The lowest level of charges 2 and 2 in a plane at R = 0.52, by local energies

In atomic units and in the 2D continuum, one electron has h = −∇²/2 − 2/r₁ − 2/r₂, with the two centres fixed 0.52 apart. Bound its lowest energy E.

Final and intermediate bounds are rounded outwards (lower ones down, upper ones up), with their coefficients and those of P rounded in the safe direction. Gaps come from the printed bounds.

1. The united atom. Giving the centres 1/2 and 1/2 of the kinetic energy makes h an average of two atoms of charge 4, whose lowest level here has n = 1/2: E ≥ −4²/(1/2) = −32.

2. Separation. Put ξ = (r₁ + r₂)/0.52, η = (r₂ − r₁)/0.52, x = η² and ψ = (ξ + c)^σ·e^(−pξ)P(x), with σ = 2.08/(2p) − 1/2. Then hψ/ψ + 2p²/0.52² = (GP/P − f)/(2r₁r₂), where y = 1/(ξ + c),
f = σ[2pc + σ − 2(p(c² − 1) + c(σ − 1/2))y + (σ − 1)(c² − 1)y²] and GP = (1 − x)(p²P − 2P′ − 4xP″) + 2xP′.
By Barta's inequality, P > 0 and GP ≥ P·max f prove that h is at least −2p²/R², with R the distance between the centres. P comes from the power series, and a polynomial is nonnegative on [0, 1] if its coefficients' running sums are.
At p = 1.43, σ = 2.08/2.86 − 1/2 ≈ 0.22727, and c = 1 gives f ≤ 0.702 + 0.124y ≤ 0.764 for 0 < y ≤ 1/2.
P = 1 + 0.64x has GP − 0.764P = 0.0009 + 1.334876x − 1.308736x², with running sums 0.0009, 1.335776, 0.02704.
So E ≥ −2·1.43²/0.52² = −15.125.
At p = 1.376, σ = 2.08/2.752 − 1/2 ≈ 0.25581, and c = 1.07 gives f ≤ 0.8188 + 0.0317y − 0.0275y² ≤ 0.8277 for 0 < y ≤ 1/2.07.
P = 1 + 0.532x + 0.066x² has GP − 0.8277P = 0.001676 + 0.009563632x + 0.119058584x² − 0.124962816x³, with running sums 0.001676, 0.011239632, 0.130298216, 0.0053354.
So E ≥ −2·1.376²/0.52² ≥ −14.0043.
At p = 1.3721, σ = 2.08/2.7442 − 1/2 ≈ 0.25796, and c = 1.074 gives f ≤ 0.82683 + 0.02547y − 0.02937y² ≤ 0.83236 for 0 < y ≤ 1/2.074.
P = 1 + 0.5251x + 0.0641x² + 0.0034x³ has GP − 0.83236P = 0.00009841 + 0.000053285091x + 0.00234019699x² + 0.005292610513x³ − 0.006401038594x⁴, with running sums 0.00009841, 0.000151695091, 0.002491892081, 0.007784502594, 0.001383464.
So E ≥ −2·1.3721²/0.52² ≥ −13.9250.

3. The reverse inequality. If GP ≤ fP everywhere, ψ is a trial state with energy at most −2p²/0.52². With c = 1.074, p = 1.3694 gives f ≥ 0.830502 + 0.024997y − 0.029489y² ≥ 0.83050.
P = 1 + 0.5224x + 0.0634x² + 0.0034x³ + 0.0001x⁴ has GP − 0.83050P = −0.00004364 − 0.000675637536x − 0.00099636924x² + 0.0014609184x³ + 0.000128604012x⁴ − 0.000187525636x⁵, with running sums −0.00004364, −0.000719277536, −0.001715646776, −0.000254728376, −0.000126124364, −0.00031365.
So E ≤ −2·1.3694²/0.52² ≤ −13.8702.

Result: −13.9250 ≤ E ≤ −13.8702. Relative to the trial state's total binding, 13.8702, the gaps are 131% (united atom), 9.0% (P of degree 1), 0.97% (P of degree 2) and 0.40% (P of degree 3). Numerical separation gives −13.9178 (uncertified), 0.0072 above the lower bound and 0.0476 below the upper. At p = 1.3721, the best functions of ξ and η would have max f ≈ 0.832294 and min GP/P ≈ 0.833122 (uncertified), where the proof has 0.83236 for both.
With the centres' own energy 4/0.52, the total lies between −6.2327 and −6.1778, at least 1.7673 above the separated limit −8.

Second case. One electron has h = −∇²/2 − 2/r₁ − 2/r₂, with the two centres fixed 0.79 apart.

1. The united atom. As in the last case.

2. Separation. Put ξ = (r₁ + r₂)/0.79, η = (r₂ − r₁)/0.79, x = η² and ψ = (ξ + c)^σ·e^(−pξ)P(x), with σ = 3.16/(2p) − 1/2. Then hψ/ψ + 2p²/0.79² = (GP/P − f)/(2r₁r₂), where y = 1/(ξ + c),
f = σ[2pc + σ − 2(p(c² − 1) + c(σ − 1/2))y + (σ − 1)(c² − 1)y²] and GP = (1 − x)(p²P − 2P′ − 4xP″) + 2xP′.
At p = 2.2, σ = 3.16/4.4 − 1/2 ≈ 0.21818, and c = 1 gives f ≤ 1.01 + 0.13y ≤ 1.08 for 0 < y ≤ 1/2.
P = 1 + 1.8x has GP − 1.08P = 0.16 + 9.128x − 8.712x², with running sums 0.16, 9.288, 0.576.
So E ≥ −2·2.2²/0.79² ≥ −15.5104.
At p = 1.93, σ = 3.16/3.86 − 1/2 ≈ 0.31865, and c = 1 gives f ≤ 1.332 + 0.116y ≤ 1.39 for 0 < y ≤ 1/2.
P = 1 + 1.16x + 0.3x² has GP − 1.39P = 0.0149 + 0.023584x + 1.179586x² − 1.11747x³, with running sums 0.0149, 0.038484, 1.21807, 0.1006.
So E ≥ −2·1.93²/0.79² ≥ −11.9369.
At p = 1.8987, σ = 3.16/3.7974 − 1/2 ≈ 0.33215, and c = 1.039 gives f ≤ 1.42082 + 0.01556y − 0.01763y² ≤ 1.42426 for 0 < y ≤ 1/2.039.
P = 1 + 1.0904x + 0.2612x² + 0.0272x³ has GP − 1.42426P = 0.00000169 + 0.000084472776x + 0.001866134652x² + 0.09687569254x³ − 0.098057677968x⁴, with running sums 0.00000169, 0.000086162776, 0.001952297428, 0.098827989968, 0.000770312.
So E ≥ −2·1.8987²/0.79² ≥ −11.5529.

3. The reverse inequality. If GP ≤ fP everywhere, ψ is a trial state with energy at most −2p²/0.79². With c = 1.039, p = 1.8958 gives f ≥ 1.424673 + 0.014883y − 0.017674y² ≥ 1.42467.
P = 1 + 1.0847x + 0.25816x² + 0.02641x³ + 0.00143x⁴ has GP − 1.42467P = −0.00001236 − 0.000042866892x − 0.0001652089656x² + 0.00013160723x³ − 0.0002968379472x⁴ − 0.0051395024252x⁵, with running sums −0.00001236, −0.000055226892, −0.0002204358576, −0.0000888286276, −0.0003856665748, −0.005525169.
So E ≤ −2·1.8958²/0.79² ≤ −11.5175.

Result: −11.5529 ≤ E ≤ −11.5175. Relative to the trial state's total binding, 11.5175, the gaps are 178% (united atom), 34.7% (P of degree 1), 3.6% (P of degree 2) and 0.31% (P of degree 3). Numerical separation gives −11.5387 (uncertified). At p = 1.8987, the best functions of ξ and η would have max f ≈ 1.424212 and min GP/P ≈ 1.426986 (uncertified), where the proof has 1.42426 for both.
With the centres' own energy 4/0.79, the total lies between −6.4897 and −6.4542, at least 1.5103 above the separated limit −8.

Third case. One electron has h = −∇²/2 − 3/r₁ − 3/r₂, with the two centres fixed 0.12 apart.

1. The united atom. Giving the centres 1/2 and 1/2 of the kinetic energy makes h an average of two atoms of charge 6, whose lowest level here has n = 1/2: E ≥ −6²/(1/2) = −72.

2. Separation. Put ξ = (r₁ + r₂)/0.12, η = (r₂ − r₁)/0.12, x = η² and ψ = (ξ + c)^σ·e^(−pξ)P(x), with σ = 0.72/(2p) − 1/2. Then hψ/ψ + 2p²/0.12² = (GP/P − f)/(2r₁r₂), where y = 1/(ξ + c),
f = σ[2pc + σ − 2(p(c² − 1) + c(σ − 1/2))y + (σ − 1)(c² − 1)y²] and GP = (1 − x)(p²P − 2P′ − 4xP″) + 2xP′.
At p = 0.597, σ = 0.72/1.194 − 1/2 ≈ 0.10302, and c = 1.2 gives f ≤ 0.1583 + 0.0441y − 0.0406y² ≤ 0.1700 for 0 < y ≤ 1/2.2.
P = 1 + 0.093x has GP − 0.1700P = 0.000409 + 0.032927037x − 0.033146037x², with running sums 0.000409, 0.033336037, 0.00019.
So E ≥ −2·0.597²/0.12² ≥ −49.5013.
At p = 0.5947, σ = 0.72/1.1894 − 1/2 ≈ 0.10535, and c = 1.23 gives f ≤ 0.16522 + 0.03801y − 0.04834y² ≤ 0.17270 for 0 < y ≤ 1/2.23.
P = 1 + 0.0904x + 0.002x² has GP − 0.17270P = 0.00016809 + 0.000291425336x + 0.000390340844x² − 0.00070733618x³, with running sums 0.00016809, 0.000459515336, 0.00084985618, 0.00014252.
So E ≥ −2·0.5947²/0.12² ≥ −49.1206.

3. The reverse inequality. If GP ≤ fP everywhere, ψ is a trial state with energy at most −2p²/0.12². With c = 1.23, p = 0.5908 gives f ≥ 0.170871 + 0.038813y − 0.049950y² ≥ 0.17087.
P = 1 + 0.08909x + 0.00194x² + 0.00001x³ has GP − 0.17087P = −0.00000536 − 0.0000910613224x − 0.000010728176x² − 0.0003153648552x³ − 0.0000034904464x⁴, with running sums −0.00000536, −0.0000964213224, −0.0001071494984, −0.0004225143536, −0.0004260048.
So E ≤ −2·0.5908²/0.12² ≤ −48.4784.

Result: −49.1206 ≤ E ≤ −48.4784. Relative to the trial state's total binding, 48.4784, the gaps are 48.5% (united atom), 2.1% (P of degree 1) and 1.3% (P of degree 2). Numerical separation gives −49.0873 (uncertified). At p = 0.5947, the best functions of ξ and η would have max f ≈ 0.172519 and min GP/P ≈ 0.172929 (uncertified), where the proof has 0.17270 for both.
With the centres' own energy 9/0.12, the total lies between 25.8794 and 26.5216, at least 43.8794 above the separated limit −18.